Consistent marginals for the chain with the chiral three-spin term XXZ in a field

Each site n ∈ ℤ has a spin ½, with Pauli matrices Xₙ, Yₙ, Zₙ, and

H = Σₙ [XₙXₙ₊₁Zₙ₊₂ − 1.5 Zₙ].

Bound the ground-state energy per site, e, by requiring a cluster's density matrix to look translation invariant.

Gaps and percentages come from the printed, rounded numbers.

On sites 1, 2, 3, sharing each term equally among its copies gives

K = X₁X₂Z₃ − (1/2) (Z₁ + Z₂ + Z₃),

whose translates add up to H. The sectors of K begin at −(1 + 2√2)/2 ≈ −1.9142 for even parity of the number of steps down from all spins up and −1.5 for odd. So e ≥ −1.915 (bounds are verified and rounded outwards). Averaged over translations, the true state has the same reduced density matrix (marginal) on sites 1, 2 and on 2, 3, and minimizing ⟨K⟩ under that condition raises the bound to −1.716. To see what matters, each row below requires one more operator to have the same mean on all its copies in the cluster. Each was picked for its gain and simplicity, from up to 13 tried at that step.

operator | copies' means in the previous optimal density matrix | e ≥ | part of the full gain so far
XₙXₙ₊₁ | −0.71, 0.00 | −1.747 | 84%
Zₙ | 0.87, 0.78, 0.87 | −1.716 | 100%

The multipliers of these conditions add terms that cancel between translates. Rounded, they give the certificate

K′ = X₁X₂Z₃ − 0.2 Z₁ − 1.1 Z₂ − 0.2 Z₃ − 0.3 X₁X₂ + 0.3 X₂X₃.

On ↑↑↑, ↑↓↓, ↓↑↓, ↓↓↑ the matrix is [[−1.5, 0.3, 0, 0.7], [0.3, 1.1, −1.3, 0], [0, −1.3, −0.7, 0.3], [0.7, 0, 0.3, 1.1]]. The sectors of K′ begin at −1.717 for even parity and −1.674 for odd. So e ≥ −1.717. The last row's −1.716 uses the multipliers before rounding, in a separate certificate.

On sites 1…4, equal shares give −1.7808, and equal marginals on 1, 2, 3 and on 2, 3, 4 give −1.6584.

operator | copies' means in the previous optimal density matrix | e ≥ | part of the full gain so far
Zₙ | 0.86, 0.73, 0.86, 1.00 | −1.6584 | 100%

Rounded, the multipliers of these conditions give

K″ = 0.5 X₁X₂Z₃ + 0.5 X₂X₃Z₄ − 1.5 Z₂.

The sectors of K″ begin at −√11/2 ≈ −1.65831 for even parity and −√11/2 ≈ −1.65831 for odd. So e ≥ −1.6584.

Matrix-product states of bond dimension χ give e ≤ −1.6434 (χ = 2), −1.648589 (χ = 4) and −1.648604 (χ = 8 to 32). The best product state found has −1.521452, so the correlation energy is about 0.127152. The table's three lower bounds impose no condition, equal means for the terms of H, and equal marginals. The gap from the third to −1.648604 is given relative to the correlation energy.

cluster | states | no condition | terms of H | marginals | gap | time
1, 2, 3 | 8 | −1.915 | −1.803 | −1.716 | 53% | 0.03 s
1…4 | 16 | −1.7808 | −1.6584 | −1.6584 | 7.7% | 0.4 s
1…5 | 32 | −1.733 | −1.6564 | −1.64877 | 0.13% | 0.04 s
1…6 | 64 | −1.712 | −1.6531 | −1.648625 | 0.017% | 0.06 s
1…7 | 128 | −1.700 | −1.6525 | −1.648625 | 0.017% | 0.5 s

Hence −1.648625 ≤ e ≤ −1.648604. The lower bound comes from the marginals on sites 1…7, by a separate certificate that is not printed. On sites 1…7, operators outside H close 99.5% of the gap left at −1.6525.

uncertified mean | optimum on 3 spins | on 7 | trial state
XₙXₙ₊₁Zₙ₊₂ | −0.459 | −0.269 | −0.269
Zₙ | 0.837 | 0.920 | 0.920
XₙXₙ₊₁ | −0.297 | −0.268 | −0.268

The optimum has entropy under 0.01 bits on sites 1, 2, 3 but 0.41 on 1, 2, a drop that no translation-invariant state can have. On 1…7 the drop is 0.24 bits.

With coefficient g on O = Zₙ, equal marginals within sites 1…6 and freshly optimized trial states with χ ≤ 16 give:

g | e ≥ | e ≤ | product state | gap | ⟨O⟩ at the optimum | in the trial state
−0.375 | −0.7138 | −0.7065 | −0.6206 | 8.5% | 0.640 | 0.689
−0.75 | −0.99174 | −0.99103 | −0.89106 | 0.71% | 0.810 | 0.814
−1.5 | −1.648625 | −1.648604 | −1.521452 | 0.017% | 0.920 | 0.920
−2.25 | −2.355042 | −2.355039 | −2.250000 | 0.0029% | 0.958 | 0.958
−3 | −3.080640 | −3.080639 | −3.000000 | 0.0012% | 0.975 | 0.975